A correlation in the three-colouring problem on the edge-decorated honeycomb lattice

The infinite edge-decorated honeycomb lattice has sites A to E in each cell (x,y). The bonds are A–B, A–C, A–E(0,−1), B–D(−1,0), C–D, D–E and their translates, where a bare letter means cell 0. Each site has one of the colours a, b, c, and δᵢⱼ is 1 for equal colours and 0 otherwise. The Boltzmann weight has a factor (1 − δᵢⱼ) for each bond. Bound ⟨δᵢⱼ⟩ on sites B and E(0,−1), averaged over the lattice's symmetries, in any periodic Gibbs state.

Bounds are rounded outwards (lower ones down, upper ones up), and the gaps between them come from the printed numbers.

Averaging over lattice symmetries and permuting the colours keeps a state Gibbs. In a Gibbs state any finite set of free sites has Boltzmann probabilities given its boundary (the Dobrushin–Lanford–Ruelle equations), but the boundary's distribution is unknown. So any quantity's average lies between its least and greatest conditional mean, and terms that average to zero by symmetry may be added to it first. The tables give these conditional means, with one boundary state for each distinct row of means, and in each ⟨X⟩ is the wanted average. Boundary states that break an exclusion, or leave the free sites no allowed state, cannot occur and are left out.

Let site 0 = A be free, with the boundary 1 = B, 2 = C, 3 = E(0,−1). Take X = (δ₁₂ + δ₁₃ + δ₂₃)/3.
boundary | odds a:b:c | X
aaa | 0:1:1 | 1
aab | 0:0:1 | 1/3
X is least at aab, so ⟨X⟩ ≥ 1/3. X is greatest at aaa, so ⟨X⟩ ≤ 1.

Let sites 0 = A and 1 = B be free, with the boundary 2 = C, 3 = E(0,−1), 4 = D(−1,0). Take X = (δ₁₂ + δ₁₃)/2 and Y = δ₂₃. By symmetry ⟨X⟩ = ⟨Y⟩.
boundary | odds ab:ac:ba:bc:ca:cb | X | Y | X − (1/3)(X − Y) | X + (1/5)(X − Y)
aaa | 0:0:0:1:0:1 | 0 | 1 | 1/3 | −0.200
aab | 0:0:1:1:1:0 | 2/3 | 1 | 0.778 | 3/5
aba | 0:0:0:0:0:1 | 1/2 | 0 | 1/3 | 3/5
X − (1/3)(X − Y) is least at aaa and aba, so ⟨X⟩ ≥ 1/3. X + (1/5)(X − Y) is greatest at aab and aba, so ⟨X⟩ ≤ 3/5.

Using every such identity gives a linear program for the boundary states' probabilities. Each row below adds one set of free sites, which replaces any that it contains. Gaps are relative to |⟨δᵢⱼ⟩ − 1/3|, the distance from random states, which is 0.171 at the last row's midpoint.
region added | unknowns | ⟨δᵢⱼ⟩ ≥ | ⟨δᵢⱼ⟩ ≤ | gap | time
each single site | 4 | 0.333 | 1.000 | 390% | 0.01 s
A, B | 4 | 0.333 | 0.600 | 156% | <0.01 s
A, B, C | 4 | 0.333 | 0.600 | 156% | <0.01 s
D(−1,0), A, B | 12 | 0.333 | 0.600 | 156% | 0.01 s
E(0,−1), A, B, C | 11 | 0.333 | 0.600 | 156% | 0.01 s
C(−1,0), D(−1,0), E(−1,0), A, B | 10 | 0.447 | 0.549 | 60% | 0.01 s
C(−1,0), D(−1,0), E(−1,0), A, B, C | 14 | 0.464 | 0.546 | 48% | 0.04 s
E(0,−1), C(−1,0), D(−1,0), E(−1,0), A, B, C | 8 | 0.464 | 0.546 | 48% | 0.01 s
C(0,−1), D(0,−1), E(0,−1), A(1,−1), B(1,−1), A, B, C | 41 | 0.477 | 0.523 | 27% | 0.3 s
E(0,−1), E(1,−1), A, B, C, D, A(1,0), B(1,0), C(1,0) | 66 | 0.486 | 0.523 | 22% | 1 s

In row 9, the range is [0.421, 0.610] from one region and its own symmetries alone, the same with identities between single sites and [0.475, 0.523] with those between pairs.